Free energy of the Blume–Emery–Griffiths model on the prismatic pentagonal lattice

The infinite prismatic pentagonal lattice has sites A, B and C in each cell (x,y). The bonds are A–B, A–B(−1,0), A–C(0,−1), B–C, C–C(1,0) and their translates, where a bare letter means cell 0. Each site has a spin σ = +1, 0 or −1. The Boltzmann weight has a factor (1/2)^(σᵢσⱼ) · (3/2)^(σᵢ²σⱼ²) for each bond and 5^(σᵢ²) for each site. Z sums these weights on a box of N sites with free boundaries. Bound p = lim (ln Z)/N, which is −βf per site.

Bounds are rounded outwards (lower ones down, upper ones up). Gaps and percentages come from the printed numbers.

Label sublattices by x mod 2, and give the states +, 0, − independent probabilities (10/13, 1/39, 8/39) on A₀ and B₀; (8/39, 1/39, 10/13) on A₁ and B₁; (3/199, 1/199, 195/199) on C₀; (195/199, 1/199, 3/199) on C₁. By Gibbs–Bogoliubov, p is at least any state's entropy plus its mean log weight, here 0.4504 − 0.6731 ln(1/2) + 1.6092 ln(3/2) + 0.9812 ln 5, so p ≥ 3.1486.

Order the sites by y, then x, then letter, and write the weight as a product of one factor W per site, which depends on that site and on a few earlier ones, its shield. Summing over the last site turns its W into a number R(shield), and so on backwards, so each site multiplies Z by between min R and max R. Moving a positive factor from some sites in one W to their translates in another leaves p unchanged, and can make R more even. Each site is numbered 0, and its shield 1, 2, … is the first k of its list, but always includes those before the semicolon, with which it interacts.
A: B(−1,0), C(0,−1); C(−1,0), C(1,−1), C(2,−1), C(3,−1), C(4,−1)
B: A; C(−1,0), C(1,−1), C(2,−1), C(3,−1), C(4,−1), C(−2,0)
C: B, C(−1,0); C(2,−1), C(1,−1), C(3,−1), C(4,−1), C(−2,0)
Shield states are listed up to reversing all spins.

With nothing moved, only the sites that interact with site 0 matter.
A: W = (1/2)^(σ₀σ₁ + σ₀σ₂) · (3/2)^(σ₀²σ₁² + σ₀²σ₂²) · 5^(σ₀²), so R(++) = 45/16 + 1 + 45 = 781/16, R(+0) = R(0+) = 15/4 + 1 + 15 = 79/4, R(+−) = 2×45/4 + 1 = 47/2, R(00) = 2×5 + 1 = 11.
B: W = (1/2)^(σ₀σ₁) · (3/2)^(σ₀²σ₁²) · 5^(σ₀²), so R(+) = 15/4 + 1 + 15 = 79/4, R(0) = 2×5 + 1 = 11.
C: W = (1/2)^(σ₀σ₁ + σ₀σ₂) · (3/2)^(σ₀²σ₁² + σ₀²σ₂²) · 5^(σ₀²), so R(++) = 45/16 + 1 + 45 = 781/16, R(+0) = R(0+) = 15/4 + 1 + 15 = 79/4, R(+−) = 2×45/4 + 1 = 47/2, R(00) = 2×5 + 1 = 11.
Hence 11 × 11 × 11 ≤ e^(3p) ≤ 781/16 × 79/4 × 781/16, and 2.397 ≤ p ≤ 3.587.

At k = 1, move factors from 1 of A to 0 of B; 2 of A to 0 of C; 1 of B to 0 of A; 1 of C to 0 of B and 2 of C to 0 of C.
A: W = (1/2)^(−σ₀² + σ₀σ₁ + σ₀σ₂ + σ₁²) · (3/2)^(σ₀²σ₁² + σ₀²σ₂²) · 5^(σ₀²) · (4/5)^(σ₂²), so R(++) = 9/4 + 2/5 + 36 = 773/20, R(+0) = 15/4 + 1/2 + 15 = 77/4, R(+−) = 2×9 + 2/5 = 92/5, R(0+) = 6 + 4/5 + 24 = 154/5, R(00) = 2×10 + 1 = 21.
B: W = (1/2)^(−2σ₀² + σ₀σ₁ + σ₁²) · (3/2)^(σ₀²σ₁²) · 5^(σ₀²), so R(+) = 15/2 + 1/2 + 30 = 38, R(0) = 2×20 + 1 = 41.
C: W = (1/2)^(σ₀σ₁ + σ₀σ₂ + σ₁²) · (3/2)^(σ₀²σ₁² + σ₀²σ₂²) · 5^(σ₀²) · (5/4)^(2σ₀² − σ₂²), so R(++) = 1.758 + 0.400 + 28.125 ≈ 30.28, R(+0) = 2.93 + 0.50 + 11.72 = 15.15, R(+−) = 2×7.03 + 0.40 = 14.46, R(0+) = 4.69 + 0.80 + 18.75 = 24.24, R(00) = 2×7.813 + 1 ≈ 16.63.
Hence, rounding outwards, 92/5 × 38 × 14.46 ≤ e^(3p) ≤ 773/20 × 41 × 30.29, and 3.073 ≤ p ≤ 3.593.

At k = 2, move factors from 1 of A to 0 of B; 2 of A to 0 of C; 1 of B to 0 of A; 1 of C to 0 of B; 2 of C to 0 of C and 1,2 of C to 0,2 of B.
A: W = (1/2)^(σ₀σ₁ + σ₀σ₂) · (3/2)^(σ₀²σ₁² + σ₀²σ₂²) · 5^(σ₀²) · (5/6)^(σ₁²) · (5/9)^(σ₂²) · (8/5)^(σ₀²), so R(++) = 25/12 + 25/54 + 100/3 = 3875/108, R(+0) = 5 + 5/6 + 20 = 155/6, R(+−) = 2×25/3 + 25/54 = 925/54, R(0+) = 10/3 + 5/9 + 40/3 = 155/9, R(00) = 2×8 + 1 = 17.
B: W = (1/2)^(σ₀σ₁) · (3/2)^(σ₀²σ₁²) · 5^(σ₀²) · (6/5)^(σ₀²) · (5/8)^(σ₁²) · (7/4)^(σ₀²) · (7/5)^(σ₀σ₂), so R(++) = 441/64 + 5/8 + 225/16 = 1381/64, R(+0) = 315/64 + 5/8 + 315/16 = 1615/64, R(+−) = 225/64 + 5/8 + 441/16 = 2029/64, R(0+) = 147/10 + 1 + 15/2 = 116/5, R(00) = 2×21/2 + 1 = 22.
C: W = (1/2)^(σ₀σ₁ + σ₀σ₂) · (3/2)^(σ₀²σ₁² + σ₀²σ₂²) · 5^(σ₀²) · (9/5)^(σ₀²) · (4/7)^(−σ₀² + σ₁² + σ₂²) · (5/7)^(σ₁σ₂), so R(++) = 2.07 + 0.23 + 33.06 = 35.36, R(+0) = R(0+) = 6.75 + 0.57 + 27.00 = 34.32, R(+−) = 2×16.20 + 0.46 = 32.86, R(00) = 2×15.75 + 1 = 32.50.
Hence, rounding outwards, 17 × 1381/64 × 32.50 ≤ e^(3p) ≤ 3875/108 × 2029/64 × 35.37, and 3.128 ≤ p ≤ 3.535.

At k = 4, move factors from 1 of A to 0 of B; 2 of A to 0 of C; 1 of B to 0 of A; 1 of C to 0 of B; 2 of C to 0 of C; 1,2 of A to 0,3 of B and 1,2 of C to 0,2 of B.
A: W = (1/2)^(σ₀σ₁ + σ₀σ₂) · (3/2)^(σ₀² + σ₀²σ₁² + σ₀²σ₂²) · 5^(σ₀²) · (4/7)^(σ₁² + σ₂²) · (5/7)^(σ₁σ₂). The 41 sums run from R(+−++) = 2×7.714 + 0.457 ≈ 15.89 to R(++++) = 0.984 + 0.233 + 15.743 = 16.96.
B: W = (1/2)^(σ₀σ₁) · (3/2)^(σ₀²σ₁² − σ₁²) · 5^(σ₀²) · (7/4)^(2σ₀²) · (7/5)^(σ₀σ₂ + σ₀σ₃). The 41 sums run from R(++++) = 15.006 + 0.667 + 15.625 ≈ 31.30 to R(+−−+) = 3.906 + 0.667 + 60.025 ≈ 64.60.
C: W = (1/2)^(σ₀σ₁ + σ₀σ₂) · (3/2)^(σ₀²σ₁² + σ₀²σ₂²) · 5^(σ₀²) · (7/4)^(2σ₀² − σ₁² − σ₂²) · (5/7)^(σ₁σ₂). The 41 sums run from R(00++) = 2×15.313 + 1 ≈ 31.63 to R(++++) = 2.009 + 0.233 + 32.143 ≈ 34.39.
Hence, rounding outwards, 15.88 × 31.29 × 31.62 ≤ e^(3p) ≤ 16.97 × 64.60 × 34.39, and 3.220 ≤ p ≤ 3.513.

Next, arbitrary moved factors are optimized for each side separately, the lower one by a local search. The upper bound is then the Markov entropy decomposition, which replaces the entropy per site by that of a site given its shield. Gaps are relative to Δ = p − 2.4719, the gain over uniformly random states, which is 0.850 at the midpoint of the best bounds.
k | shield states | p ≥ | p ≤ | gap/Δ | time
1 | 12 | 3.077 | 3.564 | 57% | 0.09 s
2 | 15 | 3.144 | 3.527 | 45% | 0.1 s
3 | 42 | 3.272 | 3.398 | 15% | 0.1 s
4 | 123 | 3.317 | 3.332 | 1.8% | 0.2 s
5 | 366 | 3.317 | 3.329 | 1.4% | 0.3 s
6 | 1,095 | 3.317 | 3.329 | 1.4% | 2 s
7 | 3,282 | 3.3178 | 3.3258 | 0.94% | 17 s

Adding C(1,−1) for A, C(2,−1) for B and C(1,−1) for C at k = 4 divides the gap by 8.4, while adding C(3,−1) for A, C(4,−1) for B and C(4,−1) for C at k = 6 doesn't change it to the digits shown. The table's lower bounds first beat the product state's at k = 3. The Bethe approximation, 3.3632, lies 4.4% of Δ above the best upper bound. At k = 5, the upper bound is 3.587 with nothing moved, 3.564 with one-site factors, 3.330 with pairs and 3.329 with triples, as with all factors.

The local distribution that attains the k = 7 upper bound has, uncertified, ⟨σᵢσⱼ⟩ = −0.470, ⟨σᵢ²σⱼ²⟩ = 0.971 and ⟨σᵢ²⟩ = 0.985, against −0.404, 0.966 and 0.981 in the product state. With the weight 5^(σᵢ²) changed to w^(σᵢ²), the bounds on p are these.
w | product state ≥ | k = 5 ≥ | k = 5 ≤
2 | 2.258 | 2.422 | 2.435
3 | 2.649 | 2.813 | 2.828
4 | 2.929 | 3.093 | 3.109
5 | 3.148 | 3.317 | 3.329
6 | 3.328 | 3.493 | 3.508
8 | 3.612 | 3.778 | 3.793
15 | 4.235 | 4.402 | 4.417